A donor near a hard surface in a strong magnetic field

A unit charge sits at the origin, and the electron is kept to 0.5 < z by a hard wall, with no image forces. In effective atomic units the nonrelativistic electron has H = ½(p + A)² − 500 − 1/r, with A = 500(−y, x, 0), so B = 1000, and the lowest Landau level is at 0. In the 3D continuum, enclose E, the second level with L_z = −2.

Bounds, including those on constants and percentages, are rounded outwards (lower ones down, upper ones up), as are the least and greatest depths. Gaps and percentages come from the printed numbers.

Since 1/r ≤ 1/z, one-dimensional hydrogen gives E ≥ −1/8.

The Landau level n costs 1000n. Let Vₙ(z) be the attraction's element between levels 0 and n. A unit charge at the origin has V₀ = √500·[(3 − 4ζ² + 4ζ⁴)g + 6ζ − 4ζ³]/8, with ζ = √500·|z| and g = √π exp(ζ²) erfc ζ. That peaks at (3/8)√(500π) ≤ 14.87, where (Vₙ/V₀)² = 1/12, 3/128 and 5/512 for n = 1, 2, 3, and falls as 1/|z| − 0.003/|z|³. On n ≥ 1, a computed matrix norm gives 1/r ≤ 0.53n√B, so the attraction uses at most 0.53/√1000 ≤ 0.017 of those levels' cost. Completing the square on them puts E between the second levels of the 1D wells V₀ and
  W = V₀ + Y/0.983,  Y = Σ Vₙχₙ over all n ≥ 1.
Freezing z gives χₙ = Vₙ/(1000n), and Schur's test allows the smoothed χₙ = (1000n + ½p_z²)⁻¹Vₙ, taken on the whole line. The table's Y is summed from unrounded Vₙ.
z | axial attraction | V₀ | V₁ | V₂ | frozen Y | smoothed Y
0.5 | 2.00 | 1.98 | 0.0132 | 2.1e-4 | 1.7e-7 | 1.8e-7
0.52 | 1.92 | 1.90 | 0.0118 | 1.8e-4 | 1.4e-7 | 1.4e-7
0.54 | 1.85 | 1.83 | 0.0106 | 1.5e-4 | 1.1e-7 | 1.1e-7
0.58 | 1.72 | 1.71 | 0.00857 | 1.0e-4 | 7.3e-8 | 7.5e-8
0.66 | 1.52 | 1.50 | 0.00586 | 5.5e-5 | 3.4e-8 | 3.5e-8
0.9 | 1.11 | 1.11 | 0.00234 | 1.2e-5 | 5.5e-9 | 5.5e-9
2.1 | 0.476 | 0.476 | 1.87e-4 | 1.8e-7 | 3.5e-11 | 3.5e-11

The nodes of u″ = −q²u, q² = 2(depth + ε), count the levels below ε. Take ε = −0.1064 with the frozen W's greatest depth in each step, and ε = −0.068 with V₀'s least. Start from u(0.5) = 0, and carry q and u′/u unrounded.
z | greatest | q | final u′/u | least | q | final u′/u
0.5 to 1 | 1.98 | 1.94 | 1.33 | 0.994 | 1.36 | 1.68
1 to 1.3 | 0.998 | 1.34 | 0.539 | 0.766 | 1.18 | 0.815
1.3 to 1.6 | 0.77 | 1.15 | 0.106 | 0.623 | 1.05 | 0.375
1.6 to 2 | 0.626 | 1.02 | −0.320 | 0.498 | 0.927 | 0.0127
2 to 2.5 | 0.5 | 0.887 | −0.894 | 0.399 | 0.814 | −0.336
2.5 to 3 | 0.401 | 0.768 | −2.27 | 0.332 | 0.727 | −0.742
3 to 5 | 0.334 | 0.675 | 0.377 (after a node) | 0.199 | 0.512 | 1.15 (after a node)
5 to 6.3 | 0.201 | 0.435 | 0.0653 | 0.158 | 0.424 | 0.333
6.3 to 7.2 | 0.16 | 0.327 | −0.0321 | 0.138 | 0.374 | 0.154
7.2 to 8 | 0.139 | 0.255 | −0.0873 | 0.124 | 0.335 | 0.0550
8 to 8.9 | 0.126 | 0.198 | −0.134 | 0.112 | 0.297 | −0.0249
8.9 to 10.1 | 0.113 | 0.115 | −0.178 | 0.099 | 0.249 | −0.105
10.1 to 12 | 0.0994 | 0.118i | −0.228 | 0.0831 | 0.174 | −0.207
12 to 14 | 0.0835 | 0.214i | −0.248 | 0.0713 | 0.0812 | −0.379
Beyond 14 the depths 0.0717 and 0 add a node if u′/u < −0.263 and −0.369. With 1 and 2 nodes, −0.1064 ≤ E ≤ −0.068.

With fine steps, and χ₁ to χ_N smoothed and used in the trial f(z)(|0⟩ + Σχₙ|n⟩):
N | lower | upper | gap/binding | seconds
0 | −0.084098 | −0.084085 | 0.015% | 0.1
1 | −0.084098 | −0.084085 | 0.015% | 0.1
Relative gaps use the electron's binding energy at the best upper bound, 0.084085. The adiabatic approximation, which keeps V₀ alone, has its level between −0.084098 and −0.084085. So the fine steps account for a gap of at most 0.016%, and that approximation misses at most 0.016% of the binding. The binding energy is overstated 1.49 times by 1/r ≤ 1/z.

The adiabatic state has ⟨V₀⟩ ≈ 0.148, ⟨z⟩ ≈ 8.9 and √⟨z²⟩ ≈ 9.57 (uncertified), and rms distance from the axis √(6/1000) ≈ 0.0775.

Varying B:
B | lower | upper
1000 | −0.084098 | −0.084085
3000 | −0.084140 | −0.084127
7000 | −0.084152 | −0.084139
15000 | −0.084157 | −0.084144
30000 | −0.084159 | −0.084146